What an optimal P, Q and G certificate looks like

Example 1: Sc(CO)₂⁺ (triplet), in 6-31G

Sc(CO)₂⁺, linear at the metal. Its nuclei are fixed at these points, in Å:
Sc 0 0 0
C2 0 0 2.02
O3 0 0 3.17
C4 0 0 −2.02
O5 0 0 −3.17
We keep 22 electrons in 50 localized ROHF/6-31G orbitals of the triplet, and freeze 26 core electrons. Filled in Hartree–Fock: 1 = σ(Sc–C2), 2 = σ(Sc–C4), 3 = σ(C2–O3), 4 = πy(C2–O3), 5 = πx(C2–O3), 6 = sp(O3), 7 = σ(C4–O5), 8 = πy(C4–O5), 9 = πx(C4–O5), 10 = sp(O5). Half filled: 11 = dyz(Sc), 12 = sd(Sc). Empty: 13 = dx²−y²(Sc), 14 = dxy(Sc), 15 = dxz(Sc), 16 = sd′(Sc), 17 = σ*(C2–O3), 18 = πy*(C2–O3), 19 = πx*(C2–O3), 20 = σ*(C4–O5), 21 = πy*(C4–O5), 22 = πx*(C4–O5). Outer (empty, and beyond the valence shells): 23–34 = s, px, py, pz, px′, py′, pz′, dxy, dyz, dz², dxz, dx²−y² on Sc; 35–38 = s, px, py, pz on C2; 39–42 = s, px, py, pz on O3; 43–46 = s, px, py, pz on C4; 47–50 = s, px, py, pz on O5.

H is the Hamiltonian in these orbitals, defined by its integrals rounded to doubles, and E₀ is its lowest triplet energy, in this finite basis and not the continuum. Energies are in millihartree, measured from the Hartree–Fock energy, rounded to −984.76052 hartree. Hartree–Fock means the solution that our iterations reach, which need not be the lowest. Bounds are proved, rounding errors included, and other numbers are only computed. The bounds are rounded outwards, and the windows between them come from the printed numbers. A solve can stop short of its optimum, usually by under 0.1 millihartree, so two solves of the same program can differ slightly.

A lower bound L comes from a semidefinite program that writes H − L as a sum of squares, plus terms that vanish at this electron number and spin. The P, Q and G conditions supply the squares O†O in which O is a sum of terms a_p a_q (P), of terms a†_p a†_q (Q), or of terms a†_p a_q and a constant (G). We take the state with S_z = S.

An upper bound comes from a trial state, for which we try two or more choices of orbitals and starting point, suggested by a rough solve of a larger program that also has squares of cubic operators, and keep the most promising. Apart from the bound, we compute the state's second-order perturbation correction, from a random sample of its terms if there are too many to sum.

A selected-CI trial state of about 1 million determinants in localized orbitals gives E₀ ≤ −479.8, and second-order perturbation theory would lower its energy by 19.3. P, Q and G give E₀ ≥ −644.1, so the window between the bounds is 164.3 wide.

Each condition splits into blocks by the spin of O. Orbitals are numbered as above, with their spins. Every term of G has its Hartree–Fock mean subtracted. A block's weight is the sum of its squared coefficients, its rank counts its orthogonal squares that weigh over 1 millihartree, and its slack is the mean of its squares in the trial state. The slacks add up to the window, apart from rounding.
block | rank | weight | slack
same-spin P | 1219 | 64000 | 11.89
opposite-spin P | 1351 | 78000 | 18.52
same-spin Q | 19 | 780 | 2.05
opposite-spin Q | 34 | 3800 | 13.36
spin-conserving G | 647 | 64000 | 102.68
spin-flip G | 445 | 15000 | 15.69

Let Z be a block's Gram matrix, so that its squares sum to Σ Z_AB A†B over its terms A and B. A term's weight is Z_AA. Completing the square on A splits off Z_AA O†O, with O = Σ_B (Z_AB/Z_AA) B. The bound is tight only if O nearly annihilates the ground state. If Hartree–Fock dominates that state, O is built mostly of terms that annihilate Hartree–Fock, and uses the other terms X to cancel what correlation leaves. If X is nearly orthogonal to the rest of those, its best coefficient is about −Σ_B c_B ⟨X†B⟩/⟨X†X⟩, where the c_B are the coefficients of the terms that annihilate Hartree–Fock. Below, means are in the trial state, in thousandths.

Same-spin P. Here are some of its heaviest terms.
term | orbitals | weight
a39↓ a6↓ | outer s(O3) and sp(O3) | 360
a39↑ a6↑ | outer s(O3) and sp(O3) | 310
a43↓ a2↓ | outer s(C4) and σ(Sc–C4) | 280
a49↓ a8↓ | outer py(O5) and πy(C4–O5) | 260
a48↓ a9↓ | outer px(O5) and πx(C4–O5) | 260
a34↑ a30↑ | outer dx²−y²(Sc) and outer dxy(Sc) | 250
a33↑ a15↑ | outer dxz(Sc) and dxz(Sc) | 250
a50↓ a10↓ | outer pz(O5) and sp(O5) | 250

Complete the square on a39↓ a6↓. Its largest terms are these.
term B | orbitals | coefficient | ⟨B†B⟩
a39↓ a6↓ | outer s(O3) and sp(O3) | 1.00 | 0.40
a42↓ a6↓ | outer pz(O3) and sp(O3) | 0.56 | 0.69
a41↓ a4↓ | outer py(O3) and πy(C2–O3) | 0.53 | 0.36
a40↓ a5↓ | outer px(O3) and πx(C2–O3) | 0.53 | 0.36
a17↓ a3↓ | σ*(C2–O3) and σ(C2–O3) | 0.22 | 4.0
a40↓ a19↓ | outer px(O3) and πx*(C2–O3) | −0.12 | 0.026
a41↓ a18↓ | outer py(O3) and πy*(C2–O3) | −0.10 | 0.021
With only the terms that annihilate Hartree–Fock, ⟨O†O⟩ would be 0.24. With all its terms it is 0.24.

Complete the square on a48↓ a9↓. Its largest terms are these.
term B | orbitals | coefficient | ⟨B†B⟩
a48↓ a9↓ | outer px(O5) and πx(C4–O5) | 1.00 | 0.36
a47↓ a10↓ | outer s(O5) and sp(O5) | 0.75 | 0.40
a49↓ a8↓ | outer py(O5) and πy(C4–O5) | 0.35 | 0.36
a47↓ a7↓ | outer s(O5) and σ(C4–O5) | 0.33 | 2.5
a20↓ a7↓ | σ*(C4–O5) and σ(C4–O5) | 0.26 | 4.0
With only the terms that annihilate Hartree–Fock, ⟨O†O⟩ would be 0.29. With all its terms it is 0.28.

Opposite-spin P. Here are some of its heaviest terms.
term | orbitals | weight
a30↑ a30↓ | outer dxy(Sc) | 280
a34↑ a34↓ | outer dx²−y²(Sc) | 280
a32↑ a32↓ | outer dz²(Sc) | 260
a31↑ a31↓ | outer dyz(Sc) | 250
a30↑ a14↓ | outer dxy(Sc) and dxy(Sc) | 240
a33↑ a33↓ | outer dxz(Sc) | 240
a34↑ a30↓ | outer dx²−y²(Sc) and outer dxy(Sc) | 240
a30↑ a34↓ | outer dxy(Sc) and outer dx²−y²(Sc) | 240

Complete the square on a30↑ a30↓. The largest term of O that doesn't annihilate Hartree–Fock is X = a1↑ a1↓, for σ(Sc–C2), with ⟨X†X⟩ = 974. The largest that do are these.
term B | orbitals | coefficient | ⟨B†B⟩ | ⟨X†B⟩
a30↑ a30↓ | outer dxy(Sc) | 1.00 | under 0.001 | 0
a14↑ a14↓ | dxy(Sc) | 0.36 | 0.0023 | −1
a30↑ a14↓ | outer dxy(Sc) and dxy(Sc) | −0.29 | under 0.001 | 0
a14↑ a30↓ | dxy(Sc) and outer dxy(Sc) | −0.23 | under 0.001 | 0
a34↑ a34↓ | outer dx²−y²(Sc) | 0.19 | under 0.001 | 0
a24↑ a24↓ | outer px(Sc) | 0.10 | 0.0018 | −1
a25↑ a25↓ | outer py(Sc) | 0.10 | 0.0018 | −1
These suggest −(−0.36·1 − 0.10·1 − 0.10·1)/974 = 0.001 for the coefficient of X, and the certificate has 0.006.
With only the terms that annihilate Hartree–Fock, ⟨O†O⟩ would be 0.02. With all its terms it is 0.04.

Complete the square on a34↑ a34↓. The largest term of O that doesn't annihilate Hartree–Fock is X = a1↑ a1↓, for σ(Sc–C2), with ⟨X†X⟩ = 974. The largest that do are these.
term B | orbitals | coefficient | ⟨B†B⟩ | ⟨X†B⟩
a34↑ a34↓ | outer dx²−y²(Sc) | 1.00 | under 0.001 | 0
a13↑ a13↓ | dx²−y²(Sc) | 0.34 | 0.0037 | −1
a34↑ a13↓ | outer dx²−y²(Sc) and dx²−y²(Sc) | −0.28 | under 0.001 | 0
a13↑ a34↓ | dx²−y²(Sc) and outer dx²−y²(Sc) | −0.22 | under 0.001 | 0
a30↑ a30↓ | outer dxy(Sc) | 0.19 | under 0.001 | 0
These suggest −(−0.34·1)/974 = 0.000 for the coefficient of X, and the certificate has 0.006.
With only the terms that annihilate Hartree–Fock, ⟨O†O⟩ would be 0.02. With all its terms it is 0.04.

Same-spin Q. Here are some of its heaviest terms.
term | orbitals | weight
a†20↓ a†7↓ | σ*(C4–O5) and σ(C4–O5) | 88
a†20↑ a†7↑ | σ*(C4–O5) and σ(C4–O5) | 62
a†19↑ a†5↑ | πx*(C2–O3) and πx(C2–O3) | 55
a†18↑ a†4↑ | πy*(C2–O3) and πy(C2–O3) | 53
a†22↓ a†9↓ | πx*(C4–O5) and πx(C4–O5) | 17
a†21↓ a†8↓ | πy*(C4–O5) and πy(C4–O5) | 13
a†22↑ a†8↑ | πx*(C4–O5) and πy(C4–O5) | 12
a†21↑ a†9↑ | πy*(C4–O5) and πx(C4–O5) | 11

Complete the square on a†20↓ a†7↓. The largest term of O that doesn't annihilate Hartree–Fock is X = a†21↓ a†11↓, for πy*(C4–O5) and dyz(Sc), with ⟨X†X⟩ = 962. The largest that do are these.
term B | orbitals | coefficient | ⟨B†B⟩ | ⟨X†B⟩
a†20↓ a†7↓ | σ*(C4–O5) and σ(C4–O5) | 1.00 | 2.1 | 0
a†22↓ a†9↓ | πx*(C4–O5) and πx(C4–O5) | 0.43 | 6.2 | 0
a†21↓ a†8↓ | πy*(C4–O5) and πy(C4–O5) | 0.39 | 11.2 | 26
a†11↓ a†8↓ | dyz(Sc) and πy(C4–O5) | −0.19 | 26.8 | 35
a†20↓ a†10↓ | σ*(C4–O5) and sp(O5) | 0.16 | 7.0 | 0
a†7↓ a†2↓ | σ(C4–O5) and σ(Sc–C4) | −0.11 | 0.22 | 2
a†10↓ a†7↓ | sp(O5) and σ(C4–O5) | −0.11 | 0.19 | 0
These suggest −(0.39·26 − 0.19·35 − 0.11·2)/962 = −0.003 for the coefficient of X, and the certificate has −0.008.
With only the terms that annihilate Hartree–Fock, ⟨O†O⟩ would be 3.0. With all its terms it is 3.0.

Opposite-spin Q. Here are some of its heaviest terms.
term | orbitals | weight
a†6↑ a†6↓ | sp(O3) | 390
a†2↑ a†2↓ | σ(Sc–C4) | 230
a†7↑ a†7↓ | σ(C4–O5) | 200
a†4↑ a†4↓ | πy(C2–O3) | 100
a†5↑ a†5↓ | πx(C2–O3) | 100
a†4↑ a†6↓ | πy(C2–O3) and sp(O3) | 50
a†5↑ a†6↓ | πx(C2–O3) and sp(O3) | 48
a†10↑ a†8↓ | sp(O5) and πy(C4–O5) | 46

Complete the square on a†6↑ a†6↓. The largest term of O that doesn't annihilate Hartree–Fock is X = a†19↑ a†19↓, for πx*(C2–O3), with ⟨X†X⟩ = 828. The largest that do are these.
term B | orbitals | coefficient | ⟨B†B⟩ | ⟨X†B⟩
a†6↑ a†6↓ | sp(O3) | 1.00 | 3.1 | −17
a†4↑ a†4↓ | πy(C2–O3) | 0.23 | 12.7 | −7
a†5↑ a†5↓ | πx(C2–O3) | 0.23 | 13.5 | −94
a†3↑ a†3↓ | σ(C2–O3) | 0.22 | 2.3 | −6
a†3↑ a†6↓ | σ(C2–O3) and sp(O3) | 0.19 | 0.50 | 0
a†6↑ a†3↓ | sp(O3) and σ(C2–O3) | 0.18 | 0.50 | 0
a†19↑ a†5↓ | πx*(C2–O3) and πx(C2–O3) | −0.12 | 15.0 | −20
a†5↑ a†19↓ | πx(C2–O3) and πx*(C2–O3) | −0.11 | 14.3 | −4
These suggest −(−1.00·17 − 0.23·7 − 0.23·94 − 0.22·6 + 0.12·20 + 0.11·4)/828 = 0.047 for the coefficient of X, and the certificate has 0.080.
With only the terms that annihilate Hartree–Fock, ⟨O†O⟩ would be 7.9. With all its terms it is 3.9.

Spin-conserving G. Here are some of its heaviest terms.
term | orbitals | weight
a†7↑ a20↑ | σ*(C4–O5) → σ(C4–O5) | 510
a†7↓ a20↓ | σ*(C4–O5) → σ(C4–O5) | 490
a†6↓ a39↓ | outer s(O3) → sp(O3) | 440
a†10↑ a47↑ | outer s(O5) → sp(O5) | 410
a†3↑ a3↑ | σ(C2–O3) | 410
a†3↓ a3↓ | σ(C2–O3) | 340
a†7↓ a7↓ | σ(C4–O5) | 340
a†8↓ a49↓ | outer py(O5) → πy(C4–O5) | 320

Complete the square on a†7↑ a20↑. The largest term of O that doesn't annihilate Hartree–Fock is X = a†22↓ a9↓, for πx(C4–O5) → πx*(C4–O5), with ⟨X†X⟩ = 963. The largest that do are these.
term B | orbitals | coefficient | ⟨B†B⟩ | ⟨X†B⟩
a†7↑ a20↑ | σ*(C4–O5) → σ(C4–O5) | 1.00 | 6.6 | −37
a†7↓ a20↓ | σ*(C4–O5) → σ(C4–O5) | 0.72 | 6.4 | −22
a†7↑ a50↑ | outer pz(O5) → σ(C4–O5) | 0.28 | 0.57 | −3
a†9↑ a22↑ | πx*(C4–O5) → πx(C4–O5) | 0.27 | 22.5 | −94
a†8↑ a49↑ | outer py(O5) → πy(C4–O5) | 0.26 | 3.1 | −13
These suggest −(−1.00·37 − 0.72·22 − 0.28·3 − 0.27·94 − 0.26·13)/963 = 0.086 for the coefficient of X, and the certificate has 0.157.
With only the terms that annihilate Hartree–Fock, ⟨O†O⟩ would be 106. With all its terms it is 7.9.

Complete the square on a†8↓ a49↓. The largest term of O that doesn't annihilate Hartree–Fock is X = a†22↑ a9↑, for πx(C4–O5) → πx*(C4–O5), with ⟨X†X⟩ = 836. The largest that do are these.
term B | orbitals | coefficient | ⟨B†B⟩ | ⟨X†B⟩
a†8↓ a49↓ | outer py(O5) → πy(C4–O5) | 1.00 | 3.0 | −10
a†8↑ a49↑ | outer py(O5) → πy(C4–O5) | 0.72 | 3.1 | −7
a†10↓ a47↓ | outer s(O5) → sp(O5) | 0.55 | 2.3 | −13
a†9↓ a48↓ | outer px(O5) → πx(C4–O5) | 0.53 | 2.9 | −15
a†7↓ a20↓ | σ*(C4–O5) → σ(C4–O5) | 0.44 | 6.4 | −31
These suggest −(−1.00·10 − 0.72·7 − 0.55·13 − 0.53·15 − 0.44·31)/836 = 0.052 for the coefficient of X, and the certificate has 0.112.
With only the terms that annihilate Hartree–Fock, ⟨O†O⟩ would be 98.4. With all its terms it is 9.7.

Spin-flip G. Here are some of its heaviest terms.
term | orbitals | weight
a†7↓ a20↑ | σ*(C4–O5) → σ(C4–O5) | 150
a†3↑ a17↓ | σ*(C2–O3) → σ(C2–O3) | 120
a†3↑ a3↓ | σ(C2–O3) | 110
a†1↑ a1↓ | σ(Sc–C2) | 110
a†2↑ a2↓ | σ(Sc–C4) | 110
a†6↑ a6↓ | sp(O3) | 110
a†10↑ a10↓ | sp(O5) | 110
a†2↓ a43↑ | outer s(C4) → σ(Sc–C4) | 97

Complete the square on a†7↓ a20↑. The largest term of O that doesn't annihilate Hartree–Fock is X = a†20↓ a7↑, for σ(C4–O5) → σ*(C4–O5), with ⟨X†X⟩ = 984. The largest that do are these.
term B | orbitals | coefficient | ⟨B†B⟩ | ⟨X†B⟩
a†7↓ a20↑ | σ*(C4–O5) → σ(C4–O5) | 1.00 | 2.6 | 40
a†8↓ a49↑ | outer py(O5) → πy(C4–O5) | 0.35 | 1.5 | 6
a†9↓ a48↑ | outer px(O5) → πx(C4–O5) | 0.35 | 1.5 | 6
a†7↓ a43↑ | outer s(C4) → σ(C4–O5) | −0.34 | 0.14 | −5
a†10↓ a50↑ | outer pz(O5) → sp(O5) | −0.26 | 1.1 | −1
a†7↓ a46↑ | outer pz(C4) → σ(C4–O5) | 0.26 | 0.099 | 4
a†7↓ a50↑ | outer pz(O5) → σ(C4–O5) | 0.24 | 0.28 | 8
These suggest −(1.00·40 + 0.35·6 + 0.35·6 + 0.34·5 + 0.26·1 + 0.26·4 + 0.24·8)/984 = −0.050 for the coefficient of X, and the certificate has −0.080.
With only the terms that annihilate Hartree–Fock, ⟨O†O⟩ would be 9.1. With all its terms it is 2.5.

Complete the square on a†2↓ a43↑. The largest term of O that doesn't annihilate Hartree–Fock is X = a†43↓ a2↑, for σ(Sc–C4) → outer s(C4), with ⟨X†X⟩ = 982. The largest that do are these.
term B | orbitals | coefficient | ⟨B†B⟩ | ⟨X†B⟩
a†2↓ a43↑ | outer s(C4) → σ(Sc–C4) | 1.00 | 0.80 | 16
a†2↓ a46↑ | outer pz(C4) → σ(Sc–C4) | 0.59 | 0.53 | 8
a†2↓ a26↑ | outer pz(Sc) → σ(Sc–C4) | 0.39 | 0.23 | −6
a†8↓ a45↑ | outer py(C4) → πy(C4–O5) | 0.28 | 0.30 | 5
a†9↓ a44↑ | outer px(C4) → πx(C4–O5) | 0.27 | 0.30 | 5
a†2↓ a47↑ | outer s(O5) → σ(Sc–C4) | −0.17 | 0.069 | −2
These suggest −(1.00·16 + 0.59·8 − 0.39·6 + 0.28·5 + 0.27·5 + 0.17·2)/982 = −0.022 for the coefficient of X, and the certificate has −0.034.
With only the terms that annihilate Hartree–Fock, ⟨O†O⟩ would be 2.5. With all its terms it is 1.3.

Example 2: CrF(CO) (sextet), in cc-pVDZ

The definitions and methods carry over from above, with every symbol now referring to this example.

CrF(CO), linear at the metal. Its nuclei are fixed at these points, in Å:
Cr 0 0 0.416
F 0 0 2.206
C 0 0 −1.474
O 0 0 −2.624
We keep 23 electrons in 73 localized ROHF/cc-pVDZ orbitals of the sextet, and freeze 24 core electrons. Filled in Hartree–Fock: 1 = σ(Cr–C), 2 = s(F), 3 = pz(F), 4 = px(F), 5 = py(F), 6 = σ(C–O), 7 = πx(C–O), 8 = πy(C–O), 9 = sp(O). Half filled: 10 = dyz(Cr), 11 = dxz(Cr), 12 = sd(Cr), 13 = dxy(Cr), 14 = dx²−y²(Cr). Empty: 15 = sd′(Cr), 16 = σ*(C–O), 17 = πx*(C–O), 18 = πy*(C–O). Outer (empty, and beyond the valence shells): 19–46 = s, s′, px, py, pz, px′, py′, pz′, px′′, py′′, pz′′, dxy, dyz, dz², dxz, dx²−y², dxy′, dyz′, dz²′, dxz′, dx²−y²′, f−3, f−2, f−1, f+0, f+1, f+2, f+3 on Cr; 47–55 = s, px, py, pz, dxy, dyz, dz², dxz, dx²−y² on F; 56–64 = s, px, py, pz, dxy, dyz, dz², dxz, dx²−y² on C; 65–73 = s, px, py, pz, dxy, dyz, dz², dxz, dx²−y² on O.

H is the Hamiltonian in these orbitals, defined by its integrals rounded to doubles, and E₀ is its lowest sextet energy, in this finite basis and not the continuum. Energies are in millihartree, measured from the Hartree–Fock energy, rounded to −1255.56853 hartree.

A selected-CI trial state of about 2 million determinants in localized orbitals gives E₀ ≤ −608.9, and second-order perturbation theory would lower its energy by 45.2. P, Q and G give E₀ ≥ −830.6, so the window between the bounds is 221.7 wide.

block | rank | weight | slack
same-spin P | 3031 | 210000 | 18.44
opposite-spin P | 3363 | 220000 | 39.14
same-spin Q | 21 | 490 | 1.44
opposite-spin Q | 35 | 3400 | 9.80
spin-conserving G | 1071 | 160000 | 132.67
spin-flip G | 782 | 41000 | 20.10

Same-spin P. Here are some of its heaviest terms.
term | orbitals | weight
a53↓ a3↓ | outer dz²(F) and pz(F) | 770
a53↑ a3↑ | outer dz²(F) and pz(F) | 730
a40↑ a13↑ | outer f−3(Cr) and dxy(Cr) | 710
a55↓ a51↓ | outer dx²−y²(F) and outer dxy(F) | 670
a55↓ a5↓ | outer dx²−y²(F) and py(F) | 670
a55↑ a51↑ | outer dx²−y²(F) and outer dxy(F) | 660
a52↓ a5↓ | outer dyz(F) and py(F) | 660
a51↑ a5↑ | outer dxy(F) and py(F) | 650

Complete the square on a53↓ a3↓. Its largest terms are these.
term B | orbitals | coefficient | ⟨B†B⟩
a53↓ a3↓ | outer dz²(F) and pz(F) | 1.00 | 0.41
a54↓ a4↓ | outer dxz(F) and px(F) | −0.42 | 0.61
a52↓ a5↓ | outer dyz(F) and py(F) | −0.42 | 0.61
a50↓ a2↓ | outer pz(F) and s(F) | −0.15 | 4.9
a47↓ a3↓ | outer s(F) and pz(F) | −0.15 | 2.4
a50↓ a3↓ | outer pz(F) and pz(F) | −0.11 | 0.46
a26↓ a3↓ | outer pz′(Cr) and pz(F) | −0.07 | 0.13
With only the terms that annihilate Hartree–Fock, ⟨O†O⟩ would be 0.22. With all its terms it is 0.22.

Complete the square on a55↓ a51↓. The largest term of O that doesn't annihilate Hartree–Fock is X = a5↓ a4↓, for py(F) and px(F), with ⟨X†X⟩ = 975. The largest that do are these.
term B | orbitals | coefficient | ⟨B†B⟩ | ⟨X†B⟩
a55↓ a51↓ | outer dx²−y²(F) and outer dxy(F) | 1.00 | 0.21 | 14
a54↓ a52↓ | outer dxz(F) and outer dyz(F) | 0.49 | 0.050 | 7
a49↓ a48↓ | outer py(F) and outer px(F) | −0.12 | 0.52 | −21
These suggest −(1.00·14 + 0.49·7 + 0.12·21)/975 = −0.020 for the coefficient of X, and the certificate has −0.024.
With only the terms that annihilate Hartree–Fock, ⟨O†O⟩ would be 0.42. With all its terms it is 0.04.

Opposite-spin P. Here are some of its heaviest terms.
term | orbitals | weight
a53↑ a53↓ | outer dz²(F) | 660
a52↑ a52↓ | outer dyz(F) | 660
a55↑ a55↓ | outer dx²−y²(F) | 650
a71↑ a71↓ | outer dz²(O) | 570
a72↑ a72↓ | outer dxz(O) | 510
a53↑ a3↓ | outer dz²(F) and pz(F) | 490
a3↑ a53↓ | pz(F) and outer dz²(F) | 490
a69↑ a69↓ | outer dxy(O) | 450

Complete the square on a53↑ a53↓. The largest term of O that doesn't annihilate Hartree–Fock is X = a2↑ a2↓, for s(F), with ⟨X†X⟩ = 991. The largest that do are these.
term B | orbitals | coefficient | ⟨B†B⟩ | ⟨X†B⟩
a53↑ a53↓ | outer dz²(F) | 1.00 | 0.44 | −8
a52↑ a52↓ | outer dyz(F) | 0.78 | 0.44 | −8
a54↑ a54↓ | outer dxz(F) | 0.78 | 0.44 | −8
a51↑ a51↓ | outer dxy(F) | 0.14 | 0.44 | −8
a55↑ a55↓ | outer dx²−y²(F) | 0.14 | 0.44 | −8
a50↑ a50↓ | outer pz(F) | 0.14 | 1.4 | −7
a53↑ a2↓ | outer dz²(F) and s(F) | 0.07 | 1.2 | 0
These suggest −(−1.00·8 − 0.78·8 − 0.78·8 − 0.14·8 − 0.14·8 − 0.14·7)/991 = 0.024 for the coefficient of X, and the certificate has 0.087.
With only the terms that annihilate Hartree–Fock, ⟨O†O⟩ would be 4.1. With all its terms it is 4.3.

Complete the square on a55↑ a55↓. The largest term of O that doesn't annihilate Hartree–Fock is X = a2↑ a2↓, for s(F), with ⟨X†X⟩ = 991. The largest that do are these.
term B | orbitals | coefficient | ⟨B†B⟩ | ⟨X†B⟩
a55↑ a55↓ | outer dx²−y²(F) | 1.00 | 0.44 | −8
a51↑ a51↓ | outer dxy(F) | 1.00 | 0.44 | −8
a54↑ a54↓ | outer dxz(F) | 0.36 | 0.44 | −8
a52↑ a52↓ | outer dyz(F) | 0.35 | 0.44 | −8
a53↑ a53↓ | outer dz²(F) | 0.14 | 0.44 | −8
a49↑ a49↓ | outer py(F) | 0.10 | 2.0 | −8
a48↑ a48↓ | outer px(F) | 0.10 | 2.0 | −8
These suggest −(−1.00·8 − 1.00·8 − 0.36·8 − 0.35·8 − 0.14·8 − 0.10·8 − 0.10·8)/991 = 0.025 for the coefficient of X, and the certificate has 0.090.
With only the terms that annihilate Hartree–Fock, ⟨O†O⟩ would be 4.3. With all its terms it is 4.8.

Same-spin Q. Here are some of its heaviest terms.
term | orbitals | weight
a†5↓ a†4↓ | py(F) and px(F) | 66
a†4↓ a†3↓ | px(F) and pz(F) | 57
a†17↑ a†7↑ | πx*(C–O) and πx(C–O) | 29
a†14↑ a†13↑ | dx²−y²(Cr) and dxy(Cr) | 24
a†5↑ a†4↑ | py(F) and px(F) | 23
a†4↑ a†3↑ | px(F) and pz(F) | 22
a†16↑ a†6↑ | σ*(C–O) and σ(C–O) | 15
a†6↓ a†2↓ | σ(C–O) and s(F) | 13

Complete the square on a†6↓ a†2↓. Its largest terms are these.
term B | orbitals | coefficient | ⟨B†B⟩
a†6↓ a†2↓ | σ(C–O) and s(F) | 1.00 | 0.018
a†9↓ a†2↓ | sp(O) and s(F) | 0.37 | 0.015
a†2↓ a†1↓ | s(F) and σ(Cr–C) | −0.04 | 0.048
With only the terms that annihilate Hartree–Fock, ⟨O†O⟩ would be 0.03. With all its terms it is 0.03.

Opposite-spin Q. Here are some of its heaviest terms.
term | orbitals | weight
a†6↑ a†6↓ | σ(C–O) | 270
a†9↑ a†9↓ | sp(O) | 250
a†2↑ a†2↓ | s(F) | 230
a†4↑ a†4↓ | px(F) | 190
a†3↑ a†3↓ | pz(F) | 180
a†1↑ a†1↓ | σ(Cr–C) | 120
a†8↑ a†8↓ | πy(C–O) | 110
a†2↑ a†5↓ | s(F) and py(F) | 97

Complete the square on a†6↑ a†6↓. The largest term of O that doesn't annihilate Hartree–Fock is X = a†16↑ a†16↓, for σ*(C–O), with ⟨X†X⟩ = 983. The largest that do are these.
term B | orbitals | coefficient | ⟨B†B⟩ | ⟨X†B⟩
a†6↑ a†6↓ | σ(C–O) | 1.00 | 2.8 | −38
a†8↑ a†8↓ | πy(C–O) | 0.18 | 12.0 | −13
a†7↑ a†7↓ | πx(C–O) | 0.18 | 12.0 | −13
a†9↑ a†9↓ | sp(O) | 0.14 | 4.5 | −8
a†6↑ a†9↓ | σ(C–O) and sp(O) | −0.08 | 0.57 | 7
These suggest −(−1.00·38 − 0.18·13 − 0.18·13 − 0.14·8 − 0.08·7)/983 = 0.045 for the coefficient of X, and the certificate has 0.065.
With only the terms that annihilate Hartree–Fock, ⟨O†O⟩ would be 6.2. With all its terms it is 3.5.

Spin-conserving G. Here are some of its heaviest terms.
term | orbitals | weight
a†3↑ a53↑ | outer dz²(F) → pz(F) | 780
a†3↓ a53↓ | outer dz²(F) → pz(F) | 760
a†13↑ a40↑ | outer f−3(Cr) → dxy(Cr) | 740
a†2↓ a47↓ | outer s(F) → s(F) | 720
a†5↑ a51↑ | outer dxy(F) → py(F) | 670
a†3↑ a52↑ | outer dyz(F) → pz(F) | 650
a†3↓ a52↓ | outer dyz(F) → pz(F) | 650
a†5↓ a51↓ | outer dxy(F) → py(F) | 630

Complete the square on a†3↑ a53↑. The largest term of O that doesn't annihilate Hartree–Fock is X = a†53↓ a3↓, for pz(F) → outer dz²(F), with ⟨X†X⟩ = 987. The largest that do are these.
term B | orbitals | coefficient | ⟨B†B⟩ | ⟨X†B⟩
a†3↑ a53↑ | outer dz²(F) → pz(F) | 1.00 | 0.95 | −17
a†5↑ a52↑ | outer dyz(F) → py(F) | 0.80 | 0.73 | −9
a†4↑ a54↑ | outer dxz(F) → px(F) | 0.80 | 0.73 | −9
a†3↓ a53↓ | outer dz²(F) → pz(F) | 0.62 | 0.97 | 0
a†4↓ a54↓ | outer dxz(F) → px(F) | 0.49 | 0.74 | −12
a†5↓ a52↓ | outer dyz(F) → py(F) | 0.49 | 0.74 | −12
These suggest −(−1.00·17 − 0.80·9 − 0.80·9 − 0.49·12 − 0.49·12)/987 = 0.044 for the coefficient of X, and the certificate has 0.061.
With only the terms that annihilate Hartree–Fock, ⟨O†O⟩ would be 13.0. With all its terms it is 2.4.

Complete the square on a†5↑ a51↑. The largest term of O that doesn't annihilate Hartree–Fock is X = a†51↓ a5↓, for py(F) → outer dxy(F), with ⟨X†X⟩ = 986. The largest that do are these.
term B | orbitals | coefficient | ⟨B†B⟩ | ⟨X†B⟩
a†5↑ a51↑ | outer dxy(F) → py(F) | 1.00 | 0.72 | −13
a†4↑ a55↑ | outer dx²−y²(F) → px(F) | 0.99 | 0.72 | −7
a†3↑ a54↑ | outer dxz(F) → pz(F) | 0.72 | 0.72 | −9
a†5↓ a51↓ | outer dxy(F) → py(F) | 0.62 | 0.72 | 0
a†4↓ a55↓ | outer dx²−y²(F) → px(F) | 0.62 | 0.72 | −14
a†3↓ a54↓ | outer dxz(F) → pz(F) | 0.42 | 0.73 | −7
a†2↑ a48↑ | outer px(F) → s(F) | −0.28 | 0.53 | 5
a†4↑ a53↑ | outer dz²(F) → px(F) | −0.28 | 0.32 | 6
These suggest −(−1.00·13 − 0.99·7 − 0.72·9 − 0.62·14 − 0.42·7 − 0.28·5 − 0.28·6)/986 = 0.042 for the coefficient of X, and the certificate has 0.055.
With only the terms that annihilate Hartree–Fock, ⟨O†O⟩ would be 13.3. With all its terms it is 2.4.

Spin-flip G. Here are some of its heaviest terms.
term | orbitals | weight
a†3↑ a53↓ | outer dz²(F) → pz(F) | 290
a†3↓ a53↑ | outer dz²(F) → pz(F) | 280
a†4↑ a55↓ | outer dx²−y²(F) → px(F) | 240
a†3↑ a54↓ | outer dxz(F) → pz(F) | 240
a†3↓ a54↑ | outer dxz(F) → pz(F) | 230
a†4↑ a54↓ | outer dxz(F) → px(F) | 230
a†9↓ a71↑ | outer dz²(O) → sp(O) | 220
a†5↓ a52↑ | outer dyz(F) → py(F) | 220

Complete the square on a†3↑ a53↓. The largest term of O that doesn't annihilate Hartree–Fock is X = a†53↑ a3↓, for pz(F) → outer dz²(F), with ⟨X†X⟩ = 986. The largest that do are these.
term B | orbitals | coefficient | ⟨B†B⟩ | ⟨X†B⟩
a†3↑ a53↓ | outer dz²(F) → pz(F) | 1.00 | 0.38 | 17
a†4↑ a54↓ | outer dxz(F) → px(F) | 0.79 | 0.32 | −3
a†5↑ a52↓ | outer dyz(F) → py(F) | 0.79 | 0.32 | −3
a†2↑ a50↓ | outer pz(F) → s(F) | −0.25 | 0.61 | −3
a†3↑ a47↓ | outer s(F) → pz(F) | −0.16 | 0.63 | −3
a†3↑ a50↓ | outer pz(F) → pz(F) | −0.13 | 2.0 | 0
a†3↑ a2↓ | s(F) → pz(F) | −0.09 | 12.4 | 0
a†10↑ a52↓ | outer dyz(F) → dyz(Cr) | −0.08 | 0.037 | 0
These suggest −(1.00·17 − 0.79·3 − 0.79·3 + 0.25·3 + 0.16·3)/986 = −0.014 for the coefficient of X, and the certificate has −0.024.
With only the terms that annihilate Hartree–Fock, ⟨O†O⟩ would be 1.2. With all its terms it is 0.87.

Complete the square on a†4↑ a55↓. The largest term of O that doesn't annihilate Hartree–Fock is X = a†48↑ a2↓, for s(F) → outer px(F), with ⟨X†X⟩ = 989. The largest that do are these.
term B | orbitals | coefficient | ⟨B†B⟩ | ⟨X†B⟩
a†4↑ a55↓ | outer dx²−y²(F) → px(F) | 1.00 | 0.32 | −2
a†5↑ a51↓ | outer dxy(F) → py(F) | 1.00 | 0.32 | −2
a†3↑ a54↓ | outer dxz(F) → pz(F) | 0.78 | 0.32 | −2
a†4↑ a53↓ | outer dz²(F) → px(F) | −0.35 | 0.23 | 1
a†2↑ a48↓ | outer px(F) → s(F) | −0.25 | 0.74 | 8
a†4↑ a47↓ | outer s(F) → px(F) | −0.17 | 0.63 | 20
a†11↑ a55↓ | outer dx²−y²(F) → dxz(Cr) | −0.10 | 0.034 | 0
These suggest −(−1.00·2 − 1.00·2 − 0.78·2 − 0.35·1 − 0.25·8 − 0.17·20)/989 = 0.011 for the coefficient of X, and the certificate has 0.024.
With only the terms that annihilate Hartree–Fock, ⟨O†O⟩ would be 1.3. With all its terms it is 0.97.